The lowest G level of four bosons on a centre of charge 18, by projecting the repulsion

Four identical spinless bosons of unit mass and charge −1 move around a fixed charge Z = 18. In the continuum and in atomic units, H = Σᵢ(pᵢ²/2 − 18/rᵢ) + Σᵢ<ⱼ 1/rᵢⱼ. The sector G has L = 4 and even parity, with multiplets at E₁ ≤ E₂ ≤ …. Enclose E₁.

Bounds and ranges are rounded outwards (lower ends down, upper ends up), with the blocks' levels rounded down. The shares kept and each step's gap come from the printed numbers.

Without repulsion the orbitals lie at −162/n², and G begins with 1s³5g at −492.48; 1s³6g at −490.5. So E₁ ≥ −492.48. As Z → ∞ the lowest level becomes 1s³5g. The hydrogenic Slater integrals of 1s³5g, in units of Z, are F⁰ = 5/8 for 1s²; F⁰ = 0.04000, G⁴ = 325/3265173504 for 1s5g.

For a projector P on pair functions, Cauchy–Schwarz gives 1/r₁₂ ≥ P(P r₁₂ P)⁻¹P (Bazley). With a single function this replaces ⟨1/r₁₂⟩ by 1/⟨r₁₂⟩. At Z = 18 the six pairs of 1s³5g G are:
pair | number | ⟨1/r₁₂⟩ | ⟨r₁₂⟩ | share kept
1s² S | 3 | F⁰ = 11.25 | 0.1215 | 73%
1s5g G | 3 | F⁰ + G⁴/9 = 0.7200 | 1.530 | 91%
Summed over pairs, that keeps 26.7 of a repulsion of 35.9.

Let P cover all pairs from 1s, 5g, so that a boson outside this set feels no repulsion. Lower all omitted orbitals of each l to the first of them, written for instance ≥6g (Fox). This comparison Hamiltonian splits into blocks. The inner block, with all four in the set, has eight states, starting at −465.834. The others have infinitely degenerate levels. Here are the lowest few, one for each symmetry of the core, which is named by its largest component:
1s³ S + ≥6g: −461.315 − 162/36 ≥ −465.815
1s² S + ≥2p, ≥4f: −315.772 − 162/4 − 162/16 ≥ −366.397
No such block undercuts −465.834, so E₁ ≥ −465.834.

Next we add hydrogenic shells or compact orbitals r^(l+j) exp(−36r), j = 0, 1, …, whose one-boson levels are also replaced by lower bounds. Compact (1,1) means one s and one p in all. At each step E₁ lies above the lesser of the two block columns, and below full CI in the same orbitals, all verified in interval arithmetic. Gaps are relative to 35.108, the best CI energy's rise above −492.48, and times leave out the integrals and the other moves.
step | added | states | inner block's lowest level | lowest other block | CI | gap | seconds | other moves tried, and their gaps
1 | 1s, 5g | 8 | −465.834 | S + ≥6g at −465.815 | −456.569 | 26% | 0.2 | –
2 | compact (1,1) | 24 | −460.151 | S + ≥6g at −460.132 | −456.882 | 9.3% | 0.05 | 6g: 26%
3 | compact (2,2,1) | 161 | −458.762 | S + ≥6g at −458.743 | −457.232 | 4.4% | 0.2 | 6g: 8.8%
4 | compact (3,3,2,1) | 1131 | −458.358 | S + ≥6g at −458.339 | −457.340 | 2.9% | 0.7 | 6g: 3.9%
5 | compact (5,4,3,2) | 4692 | −458.178 | S + ≥6g at −458.159 | −457.369 | 2.3% | 1.4 | 6g: 2.4%
6 | compact (7,6,5,4,3) | 62769 | −457.991 | S + ≥6g at −457.971 | −457.372 | 1.8% | 13 | 6g: 1.8%
Thus −457.991 ≤ E₁ ≤ −457.372, from step 6.

These diagnostics are uncertified, and use unrounded values. The last CI state's repulsion of 34.3 comes mainly from the pair symmetries below. The fourth column is the share that the projection misses in each step's own CI state. The last is how far the lowest inner level, whichever state that then is, falls if this symmetry's repulsion is dropped.
symmetry | pairs | repulsion | missed at steps 1–6 | fall
S | 3.00 | 32.1 | 27%, 6.7%, 3.3%, 2.4%, 1.9%, 1.3% | 32.5
G | 3.00 | 2.16 | 9.2%, 9.2%, 9.2%, 9.2%, 9.2%, 9.2% | 1.96
In all 0.61 is missed, 68% of it in S pairs, against a last gap of 0.619. Traces aside, the CI state (in brackets, the inner block's) has 3.000 (3.000) s and 1.000 (1.000) g bosons, and in unscreened orbitals it includes 99.6% (99.6%) 1s³5g.

The G continuum starts at the lowest S level of three bosons, which a separate calculation puts in [−453.06, −453.05]. So E₁ is bound by 4.31 to 4.95. With the inner block's next level in place of its lowest, the best step gives only E₂ ≥ −457.971, which proves no gap above E₁.

Beyond first order, Δ = E₁ + (38/25)Z² − 1.99500Z lies in [−1.421, −0.802]. Projection and CI at other charges give:
Z = 6 (1s, 5g–10g + 14 compact): E₁ in [−43.888, −43.725], Δ in [−1.138, −0.975]
Z = 10 (1s, 5g–7g + 25 compact): E₁ in [−133.243, −133.030], Δ in [−1.193, −0.980]